Electrons at fillings 1/5, 2/5 and 4/7 of the lowest Landau level, in an inversion layer

Spin-polarized electrons on the infinite plane are confined to the lowest Landau level, with ν particles per flux quantum. Lengths are in magnetic lengths ℓ, and energies in e²/ℓ. The Coulomb law is averaged over a frozen Fang–Howard profile of density ∝ z² exp(−z/0.5). The pair potential v(r) has the transform v̂(k) = (2π/k)(8 + 4.5k + 0.75k²)/(8(1 + 0.5k)³). We bound ε, the least interaction energy per particle less the uniform mean field, in this projected model.

Bounds are rounded outwards: lower ones and their terms down, and upper ones (the trial states' energies) up. Gaps and percentages come from the printed numbers.

The guiding centres Rⱼ have a structure factor s = ⟨|Σⱼ exp(ik·Rⱼ)|²⟩/N ≥ 0, averaged over angles and without the mean density's peak. Write x = k² and [f] = ∫s f exp(−x/2) dx. A particle has on average aₘ = 2ν − 2(−1)ᵐ + [Lₘ] ≥ 0 partners of relative angular momentum m, with Laguerre's Lₘ(x). The statistics make aₘ = 0 for even m. Pairs of holes can't be negative in number either, so aₘ ≥ 8 − 4/ν for odd m. With U = v̂/(4π), ε = ε₀ + [U]/2, where ε₀ = −½∫U exp(−x/2) dx = −0.38237, rounded down. Since s ≥ 0, any W ≤ U has [W] ≤ [U]. A certificate is a W whose moment the constraints bound from below. Interval arithmetic proves each inequality for all x > 0.

Those are the pair constraints. For three-fermion operators O, ⟨O†O + OO†⟩ ≥ 0 gives matrix conditions on the same unknowns. T2 is for a pair with odd m and a hole with angular momentum j about it, up to some m + j. Its diagonal is aₘ/4 + [ψ] ≥ 1, where ψ = 2(i!/(i + l)!) xˡ Lᵢ⁽ˡ⁾(x)² exp(−x/2), i = min(m, j) and l = |m − j|. T1 is for three particles, up to some total angular momentum, and starts with 3a₁ + a₃ ≥ 16 − 16/(3ν).

ν = 1/5.
W = 0.237L₀ + 0.072L₁ + 0.023L₂ + 0.007L₃ = 0.339 − 0.139x + 0.044x²/2 − 0.007x³/6 ≤ U

x | 0.5 | 1 | 1.8 | 4 | 7.6 | 10 | 15
U | 0.4119 | 0.2454 | 0.1537 | 0.0781 | 0.0440 | 0.0342 | 0.0234
W | 0.2749 | 0.2208 | 0.1533 | 0.0603 | 0.0412 | −0.0177 | −0.7335

So [W] = 0.362 − 0.678ν + 0.072a₁ + 0.007a₃, and ε ≥ −0.38237 + 0.11320 = −0.26917.

ν = 2/5.
W = 0.1988L₀ + 0.0479L₁ + 0.0129L₂ + 0.0034L₃ = 0.263 − 0.0839x + 0.0231x²/2 − 0.0034x³/6 ≤ U

x | 0.5 | 1 | 2 | 2.8 | 4 | 7.2 | 10 | 15
U | 0.4119 | 0.2454 | 0.1409 | 0.1063 | 0.0781 | 0.0462 | 0.0342 | 0.0234
W | 0.2239 | 0.1901 | 0.1369 | 0.1062 | 0.0759 | 0.0462 | 0.0123 | −0.3093

So [W] ≥ 0.11946 + 0.0377a₁ + 0.0034(3a₁ + a₃ − 8/3), and ε ≥ −0.38237 + 0.05973 = −0.32264.

ν = 4/7.
W = 0.1987L₀ + 0.0482L₁ + 0.013L₂ + 0.004L₃ = 0.2639 − 0.0862x + 0.025x²/2 − 0.004x³/6 ≤ U

x | 0.5 | 1 | 2 | 2.9 | 4 | 6.4 | 10 | 15
U | 0.4119 | 0.2454 | 0.1409 | 0.1032 | 0.0781 | 0.0514 | 0.0342 | 0.0234
W | 0.2238 | 0.1895 | 0.1362 | 0.1028 | 0.0764 | 0.0495 | −0.0148 | −0.4666

So [W] ≥ 0.08026 + 0.0362(a₁ − 1) + 0.004(3a₁ + a₃ − 20/3), and ε ≥ −0.38237 + 0.04013 = −0.34224.

Upper bounds come from Hartree–Fock states. Uniform occupation gives νε₀, and each density wave adds its direct energy less its exchange.

State | ν = 1/5 | ν = 2/5 | ν = 4/7
uniform occupation | −0.0764 | −0.1529 | −0.2184
stripes | −0.2182 (period 5.2) | −0.2750 (period 4.3) | −0.3063 (period 4.3)
triangular Wigner crystal | −0.2492 | −0.2909 | −0.3164 (of holes)
triangular crystal of 2-particle bubbles | −0.1923 | −0.2770 | −0.3085 (of holes)

Optimized lower bounds follow, first from the pair constraints up to a given m, and last with one group of them left out.

Constraints | ν = 1/5 | ν = 2/5 | ν = 4/7 | Time
s ≥ 0 alone | −0.3824 | −0.3824 | −0.3824 | –
m ≤ 1 | −0.2888 | −0.3275 | −0.3448 | 0.06 s
m ≤ 3 | −0.2687 | −0.3250 | −0.3438 | 0.04 s
m ≤ 5 | −0.2634 | −0.3238 | −0.3429 | 0.04 s
m ≤ 7 | −0.2625 | −0.3238 | −0.3429 | 0.06 s
m ≤ 11 | −0.2625 | −0.3233 | −0.3426 | 0.09 s
m ≤ 15 | −0.2623 | −0.3232 | −0.3426 | 0.1 s
m ≤ 19 | −0.2622 | −0.3232 | −0.3426 | 0.1 s
pairs and T1 to 15 | −0.2622 | −0.3218 | −0.3412 | 0.2 s
pairs and T2 to 4 | −0.2622 | −0.3232 | −0.3425 | 0.1 s
pairs and T2 to 10 | −0.2619 | −0.3171 | −0.3357 | 0.6 s
pairs and T1 to 15 and T2 to 16 | −0.2610 | −0.3160 | −0.3350 | 1.6 s
m ≤ 19 without the statistics' zeros | −0.2623 | −0.3249 | −0.3434 | –
m ≤ 19 without aₘ ≥ 0 | −0.3161 | −0.3327 | −0.3426 | –
m ≤ 19 without hole pairs | – | – | −0.3469 | –

With gaps relative to the best trial state's gain over uniform occupation:
At ν = 1/5, −0.2610 ≤ ε ≤ −0.2492 (6.8%); T1 and T2 close 9.2% of the gap that pairs leave.
At ν = 2/5, −0.3160 ≤ ε ≤ −0.2909 (18%); T1 and T2 close 22% of the gap that pairs leave.
At ν = 4/7, −0.3350 ≤ ε ≤ −0.3164 (19%); T1 and T2 close 29% of the gap that pairs leave.

The first amplitudes at the relaxations' optima are uncertified, and 0 means under 0.0005.

m | 1 | 3 | 5 | 7
pseudopotential Vₘ | 0.390 | 0.262 | 0.211 | 0.181
ν = 1/5: aₘ with pair constraints | 0 | 0 | 0 | 0.83
with T1 and T2 | 0 | 0 | 0.35 | 1.10
in the best trial state | 0.01 | 0.17 | 0.71 | 1.38
ν = 2/5: aₘ with pair constraints | 0 | 2.04 | 4.30 | 0.17
with T1 and T2 | 0.06 | 2.93 | 1.83 | 0.81
in the best trial state | 0.58 | 2.01 | 2.12 | 1.28
ν = 4/7: aₘ with pair constraints | 1.00 | 3.17 | 3.74 | 1.00
with T1 and T2 | 1.18 | 3.27 | 2.39 | 1.69
in the best trial state | 1.56 | 2.66 | 2.56 | 1.95